Twelve spin-polarized electrons on Haldane's sphere at 2l = 23 with softened Coulomb repulsion in the n = 1 level

N = 12 spin-polarized electrons share the 24 orbitals of one Landau level on a sphere, a finite shell with l = 23/2. That is the value 2l = (7/3) N − 5 of Jain's ν = 3/7 state. With n_m the number of pairs of angular momentum 2l − m (m odd), and Haldane's pseudopotentials V_m as coefficients,
H = 0.2492 n₁ + 0.2224 n₃ + 0.2021 n₅ + 0.187 n₇ + 0.1757 n₉ + 0.1672 n₁₁ + 0.1607 n₁₃ + 0.1558 n₁₅ + 0.1522 n₁₇ + 0.1498 n₁₉ + 0.1482 n₂₁ + 0.1476 n₂₃.
These are the rounded values for 1/√(r² + 9) (in units of e²/εℓ) in the n = 1 Landau level, with r the chord in magnetic lengths ℓ and radius √(21/2). There is no neutralizing background. Bound the ground-state energy E.

Bounds are rounded outwards (lower ones down, upper ones up), and the certificate's constant down. Gaps come from the printed numbers.

The 12 numbers n_m ≥ 0 sum to 66. Spread evenly over the pair states they give 12.7923, the mean energy of all 2,704,156 states. The occupations 001111110000000011111100 of the L_z orbitals give E ≤ 12.6070. An unrestricted determinant (0.3 s) gives E ≤ 12.5974. The best vector in 61,108 occupation states (11 s) gives E ≤ 12.5560. Gaps to the best upper bound are given as shares of the 0.2363 gained below that mean.

Minimizing ⟨H⟩ over mean n_m, under conditions that every state obeys, bounds E from below. The rank-k density multipole has the square G_k = 12 + 2 Σ R_k(m) n_m ≥ 0, where the 6j symbol in R_k(m) = 24(−1)^m{23/2 23/2 23−m; 23/2 23/2 k} makes it a polynomial in x = (23 − m)(24 − m)/287.5 − 1: R₁ = x, R₂ = (1725 x² + 6 x − 575)/1144.
With G₁ alone, the minimum 12.2140 has n₇ ≈ 54.68 and n₉ = 351/31, where R₁ ≈ −0.054, −0.270 and G₁ = 0. Dually, with rounded multipliers, every V_m ≥ 0.1898 + 0.0524 R₁, and Σ R_k n_m ≥ −6, so E ≥ 66·0.1898 − 6·0.0524 ≥ 12.2124.
With G₁ and G₂ alone, the minimum 12.5037 has n₃ ≈ 1.68, n₅ ≈ 48.37 and n₂₃ ≈ 15.95, where R₂ ≈ −0.180, −0.447, 1.000 and G₁ = G₂ = 0. Dually, again with rounded multipliers, every V_m ≥ 0.1962 + 0.0618 R₁ + 0.0132 R₂, so E ≥ 66·0.1962 − 6·0.0750 ≥ 12.4992.
With G₁, …, G₃ alone, the minimum 12.5465 has n₁ ≈ 9.58, n₅ ≈ 11.99, n₇ ≈ 27.98 and n₁₇ ≈ 16.45, where R₃ ≈ −0.026, −0.279, 0.073, −0.270 and G₁ = G₂ = G₃ = 0.
With G₁, …, G₆ alone, the minimum 12.5475 has n₁ ≈ 9.62, n₅ ≈ 13.44, n₇ ≈ 24.01, n₉ ≈ 0.451, n₁₃ ≈ 10.06 and n₂₁ ≈ 8.41, where R₆ ≈ −0.451, −0.046, −0.318, 0.028, 0.158, 0.592 and G₁ = G₂ = G₃ = G₅ = G₆ = 0.
Each row gives the bound, and the multipole that its minimum violates most, both from unrounded n_m.
conditions | E ≥ | gap | worst multipole | time
G_k, k ≤ 1 | 12.2140 | 145% | G₂ = −51 | <1 ms
G_k, k ≤ 2 | 12.5037 | 22% | G₁₃ = −50 | <1 ms
G_k, k ≤ 3 | 12.5465 | 4.0% | G₆ = −29 | <1 ms
G_k, k ≤ 4 | 12.5465 | 4.0% | G₆ = −29 | 1 ms
G_k, k ≤ 5 | 12.5465 | 4.0% | G₆ = −29 | 1 ms
G_k, k ≤ 6 | 12.5475 | 3.6% | G₁₆ = −18 | 2 ms
G_k, k ≤ 8 | 12.5475 | 3.6% | G₁₈ = −5.5 | 3 ms
G_k, k ≤ 10 | 12.5475 | 3.6% | G₁₈ = −5.5 | 3 ms
G_k, k ≤ 12 | 12.5475 | 3.6% | G₁₈ = −5.5 | 4 ms
G_k, k ≤ 16 | 12.5476 | 3.6% | G₁₈ = −1.4 | 6 ms
G_k, k ≤ 20 | 12.5477 | 3.5% | all ≥ 0 | 9 ms
Onsager's choice, subtracting the potential's own multipole expansion, gives 12.5451 (gap 4.6%).

A rounded certificate for the full linear program subtracts
0.03089 G₁ + 0.007 G₂ + 0.00095 G₃ + 0.00002 G₅ + 0.00009 G₆ + 0.00005 G₇ + 0.00003 G₁₃ + 0.00004 G₁₈
from H, leaving the constant −0.468840 and pair energies ≥ 0.197213. So E ≥ 66·0.197213 − 0.468840 ≥ 12.5472. The best trial state's excess of 0.0088 over that sits, by unrounded values, in G₂ (36%), G₃ (33%), G₆ (12%) and G₇ (6%), with the other 13% in smaller terms. The unrounded certificate, which isn't printed, proves the stronger 12.5477.

For cubic O, O†O + OO† has no three-body part, so it constrains the n_m too. Its positivity for O = a†a†a† (T1: 30 blocks up to 4×4, 50 ms) gives 12.5494 (gap 2.8%). Adding O = a†a†a (T2: 34 blocks up to 12×12, 0.2 s) gives 12.5540 (gap 0.85%). In all, 12.5540 ≤ E ≤ 12.5560, with the lower bound from the run with T2, whose own certificate isn't printed.

The mean n_m for m ≤ 19 at each optimum, and the structure factor from all the unrounded n_m (uncertified):
m | x | spread evenly | linear program | + T1, T2 | best trial
1 | 0.76 | 10.76 | 9.11 | 5.55 | 5.68
3 | 0.46 | 9.80 | 0.76 | 12.34 | 12.20
5 | 0.19 | 8.85 | 17.60 | 9.54 | 9.83
7 | −0.05 | 7.89 | 10.55 | 9.40 | 8.88
9 | −0.27 | 6.93 | 14.09 | 7.55 | 7.41
11 | −0.46 | 5.98 | 0 | 5.68 | 5.93
13 | −0.62 | 5.02 | 0.04 | 4.52 | 4.75
15 | −0.75 | 4.07 | 3.84 | 3.77 | 3.92
17 | −0.85 | 3.11 | 3.96 | 3.40 | 3.22
19 | −0.93 | 2.15 | 0 | 2.40 | 2.43
G_k/12 for k = 1, …, 12, linear program: 0, 0, 0, 2.76, 0, 0, 0, 0.91, 0.14, 2.20, 1.01, 0.56.
+ T1, T2: 0.00, 0.02, 0.22, 0.96, 0.89, 0.98, 0.98, 0.76, 0.54, 0.43, 0.42, 0.46.
Best trial: 0.00, 0.04, 0.26, 0.89, 0.91, 1.01, 0.92, 0.73, 0.56, 0.47, 0.44, 0.44.

Adding ⟨H⟩ ≤ 12.5561 (just above the upper bound) and extremizing each quantity proves that every ground state has 4.41 ≤ ⟨n₁⟩ ≤ 7.81, 6.15 ≤ ⟨n₃⟩ ≤ 15.53, 4.13 ≤ ⟨G₆⟩ ≤ 20.94 and G₁ ≤ 0.0711. As L(L + 1) = 143.75 G₁, its angular momentum is L ≤ 2, out of a possible 72.